Building the Kantorovich potential of five electrons on 13 sites of a simple cubic lattice

A finite lattice model has five electrons, at most one per site. The sites are A (3,1,0), B (1,2,0), C (2,0,1), D (3,0,1), E (1,1,1), F (2,1,1), G (3,1,1), H (0,2,1), J (1,2,1), K (2,2,1), L (2,0,2), M (1,1,2), P (2,1,2). The softened Coulomb pair energy 180/(r + 1) is rounded to w = 90, 75, 66, 60, 56, 52, 47, 45, 43, 42, 39 at squared distances r² = 1, 2, 3, 4, 5, 6, 8, 9, 10, 11, 13. The mean occupations are ρ = A 0.3, B 0.2, C 0.8, D 0.7, E 0.45, F 0.3, G 0.2, H 0.2, J 0.25, K 0.4, L 0.7, M 0.3, P 0.2. A plan is a mixture of configurations (lists of occupied sites) with these means, and V is the least mean repulsion of any plan. No quantum state with these occupations has less.

The pair energies are
   B  C  D  E  F  G  H  J  K  L  M  P
A 56 66 75 56 75 90 42 52 66 52 47 56
B    52 45 75 66 52 75 90 75 45 56 52
C       90 75 90 75 47 56 60 90 66 75
D          56 75 90 39 47 56 75 52 66
E             90 60 75 90 75 66 90 75
F                90 56 75 90 75 75 90
G                   43 56 75 66 56 75
H                      90 60 45 66 52
J                         90 52 75 66
K                            56 66 75
L                               75 90
M                                  90

Given any potential u on the sites, call a configuration's repulsion minus its sum of u its net energy. If c is the lowest of the 1287 net energies, averaging gives V ≥ c + Σ u_i ρ_i. Start from u = 0. The lowest configuration is ABDHL, so V ≥ c = 56 + 75 + 42 + 52 + 45 + 75 + 45 + 39 + 75 + 45 = 549.

If every lowest configuration has at most k electrons in a set S, but ρ(S) > k, raising u on S by δ gains δ(ρ(S) − k), until a fuller configuration ties. Each step scans many sets for an S with a large gain. It lists the configurations that are lowest, then one that ties with them soonest and its present net energy.
1. S = CEFGJK has ρ = 2.4 but gets none from ABDHL. ABGHL has 1 there, at 566, so δ = 17. Now u = (0, 0, 17, 0, 17, 17, 17, 0, 17, 17, 0, 0, 0), c = 549, V ≥ 589.8.
2. S = CDEFLMP has ρ = 3.45 but gets at most 2 from ABDHL, ABGHL, ADHKL. ADEHL has 3 there, at 581 − 17 = 564, so δ = 15. Now u = (0, 0, 32, 15, 32, 32, 17, 0, 17, 17, 15, 15, 15), c = 519, V ≥ 611.55.
3. S = CDEFLMP has ρ = 3.45 but gets at most 3 from ABDHL, ADEHL, ADHKL. CDEHP has 4 there, at 650 − 32 − 15 − 32 − 15 = 556, so δ = 37. Now u = (0, 0, 69, 52, 69, 69, 17, 0, 17, 17, 52, 52, 52), c = 408, V ≥ 628.2.
4. S = ACFGJKLP has ρ = 3.15 but gets 2 from ADEHL, CDEHP, DFHLM. ACHLM has 3 there, at 596 − 69 − 52 − 52 = 423, so δ = 15. Now u = (15, 0, 84, 52, 69, 84, 32, 0, 32, 32, 67, 52, 67), c = 378, V ≥ 645.45.
5. S = BCEFGJK has ρ = 2.6 but gets at most 2 from ACHLM, ADEHL, CDEHP, DFHLM. ACEJL has 3 there, at 655 − 15 − 84 − 69 − 32 − 67 = 388, so δ = 10. Now u = (15, 10, 94, 52, 79, 94, 42, 0, 42, 42, 67, 52, 67), c = 358, V ≥ 651.45.
6. S = ABCDFGKL has ρ = 3.6 but gets at most 3 from ACEJL, CDEHP. CDHKL has 4 there, at 618 − 94 − 52 − 42 − 67 = 363, so δ = 5. Now u = (20, 15, 99, 57, 79, 99, 47, 0, 42, 47, 72, 52, 67), c = 343, V ≥ 654.45.
7. S = ADFGJKP has ρ = 2.35 but gets 2 from ACEJL, CDHKL. CDHKP has 3 there, at 620 − 99 − 57 − 47 − 67 = 350, so δ = 7. Now u = (27, 15, 99, 64, 79, 106, 54, 0, 49, 54, 72, 52, 74), c = 329, V ≥ 656.9.
8. S = CEFGKM has ρ = 2.45 but gets 2 from ACEJL, CDHKL, CDHKP. ACEKL has 3 there, at 662 − 27 − 99 − 79 − 54 − 72 = 331, so δ = 2. Now u = (27, 15, 101, 64, 81, 108, 56, 0, 49, 56, 72, 54, 74), c = 325, V ≥ 657.8.
9. S = ADG has ρ = 1.2 but gets 1 from ACEJL, ACEKL, BCDFM, CDEKL, CDFJM, CDHKL, CDHKP. ADEJL has 2 there, at 621 − 27 − 64 − 81 − 49 − 72 = 328, so δ = 3. Now u = (30, 15, 101, 67, 81, 108, 59, 0, 49, 56, 72, 54, 74), c = 322, V ≥ 658.4.
10. S = ACDGLMP has ρ = 3.2 but gets 3 from ACEJL, ACEKL, ADEJL, BCDFM, CDEKL, CDFJM, CDHKL, CDHKP. ACDJM has 4 there, at 626 − 30 − 101 − 67 − 49 − 54 = 325, so δ = 3. Now u = (33, 15, 104, 70, 81, 108, 62, 0, 49, 56, 75, 57, 77), c = 313, V ≥ 659.
11. S = ACDEFGHLMP has ρ = 4.15 but gets 4 from ACDJM, ACEJL, ACEKL, ACJLM, ADEJL, BCDFM, CDEKL, CDFJM, CDHKL, CDHKP. CDFHM has 5 there, at 656 − 104 − 70 − 108 − 57 = 317, so δ = 4. Now u = (37, 15, 108, 74, 85, 112, 66, 4, 49, 56, 79, 61, 81), c = 297, V ≥ 659.6.
12. S = G has ρ = 0.2 but gets none from ACDJM, ACEJL, ACEKL, ACJLM, ADEJL, BCDFM, CDEKL, CDFHM, CDFJM, CDHKL, CDHKP. CEGJL has 1 there, at 686 − 108 − 85 − 66 − 49 − 79 = 299, so δ = 2. Now u = (37, 15, 108, 74, 85, 112, 68, 4, 49, 56, 79, 61, 81), c = 297, V ≥ 660.
13. S = FLP has ρ = 1.2 but gets at most 1 from ACDJM, ACEJL, ACEKL, ACJLM, ADEJL, BCDFM, CDEKL, CDFHM, CDFJM, CDHKL, CDHKP, CEGJL. ACFHL has 2 there, at 638 − 37 − 108 − 112 − 4 − 79 = 298, so δ = 1. Now u = (37, 15, 108, 74, 85, 113, 68, 4, 49, 56, 80, 61, 82), c = 296, V ≥ 660.2.
14. S = ABCDGLP has ρ = 3.1 but gets at most 3 from 15 configurations. BCDEP has 4 there, at 661 − 15 − 108 − 74 − 85 − 82 = 297, so δ = 1. Now u = (38, 16, 109, 75, 85, 113, 69, 4, 49, 56, 81, 61, 83), c = 293, V ≥ 660.3.

No set is short now, yet the lowest configurations still can't be mixed into ρ. Maximizing over all potentials at once, a linear program, gives u = (39, 8, 108, 76, 81, 113, 75, −2, 42, 54, 81, 62, 85), c = 299 and V ≥ 661.25. Its lowest configurations do yield a plan, which attains that bound:
probability | configuration | repulsion | sum of u
0.2 | BDFLM | 45 + 66 + 45 + 56 + 75 + 75 + 52 + 75 + 75 + 75 = 639 | 340
0.2 | CDEKL | 90 + 75 + 60 + 90 + 56 + 56 + 75 + 75 + 66 + 56 = 699 | 400
0.15 | ACDJP | 66 + 75 + 52 + 56 + 90 + 56 + 75 + 47 + 66 + 66 = 649 | 350
0.1 | CEGKL | 75 + 75 + 60 + 90 + 60 + 75 + 66 + 75 + 66 + 56 = 698 | 399
0.05 | ACDJM | 66 + 75 + 52 + 47 + 90 + 56 + 66 + 47 + 52 + 75 = 626 | 327
0.05 | ACEKL | 66 + 56 + 66 + 52 + 75 + 60 + 90 + 75 + 66 + 56 = 662 | 363
0.05 | ACFHL | 66 + 75 + 42 + 52 + 90 + 47 + 90 + 56 + 75 + 45 = 638 | 339
0.05 | CDFHM | 90 + 90 + 47 + 66 + 75 + 39 + 52 + 56 + 75 + 66 = 656 | 357
0.05 | CDHKP | 90 + 47 + 60 + 75 + 39 + 56 + 66 + 60 + 52 + 75 = 620 | 321
0.05 | CEGHL | 75 + 75 + 47 + 90 + 60 + 75 + 66 + 43 + 66 + 45 = 642 | 343
0.05 | CEGJL | 75 + 75 + 56 + 90 + 60 + 90 + 66 + 56 + 66 + 52 = 686 | 387
Hence V = 0.2·639 + 0.2·699 + 0.15·649 + 0.1·698 + 0.05·626 + 0.05·662 + 0.05·638 + 0.05·656 + 0.05·620 + 0.05·642 + 0.05·686 = 661.25, which is 117.17 below the mean field, Σ_{i<j} w_ij ρ_i ρ_j = 778.42. Relative to that 117.17, the gap was 96% initially, 28% after step 3, 3.7% after step 7, 1.4% after step 11 and 0.81% after step 14.

Since c doesn't depend on ρ, the same u is a tangent bound for every other density:
charge moved | tangent bound | exact | an optimal plan
0.05 from G to D | 661.25 + 0.05·1 = 661.3 | 661.3 | 0.25 CDEKL + 0.2 BDFLM + 0.15 ACDJP + 0.05 ACDJM + 0.05 ACEKL + 0.05 ACFHL + 0.05 CDFHM + 0.05 CDHKP + 0.05 CEGHL + 0.05 CEGJL + 0.05 CEGKL
0.15 from B to M | 661.25 + 0.15·54 = 669.35 | 670.05 | 0.2 CDEKL + 0.2 CGJLM + 0.1 ACDEP + 0.1 ADFHL + 0.1 CDEKP + 0.1 CDFHM + 0.05 ACEKL + 0.05 ACKLM + 0.05 BDFLM + 0.05 DFJLM
0.2 from E to A | 661.25 − 0.2·42 = 652.85 | 653.75 | 0.2 ACDJP + 0.15 ADFHL + 0.15 CDEKL + 0.1 ACKLM + 0.1 BCDFM + 0.1 BCGLM + 0.1 CEGKL + 0.05 ADFJL + 0.05 CDHKL
0.2 from G to H | 661.25 − 0.2·77 = 645.85 | 647.45 | 0.15 ACEJL + 0.15 CDHKP + 0.1 ACJLM + 0.1 BCDFM + 0.1 BDFLM + 0.1 CDEKL + 0.1 CDHKL + 0.1 DEFHL + 0.05 ACEKL + 0.05 CDEHP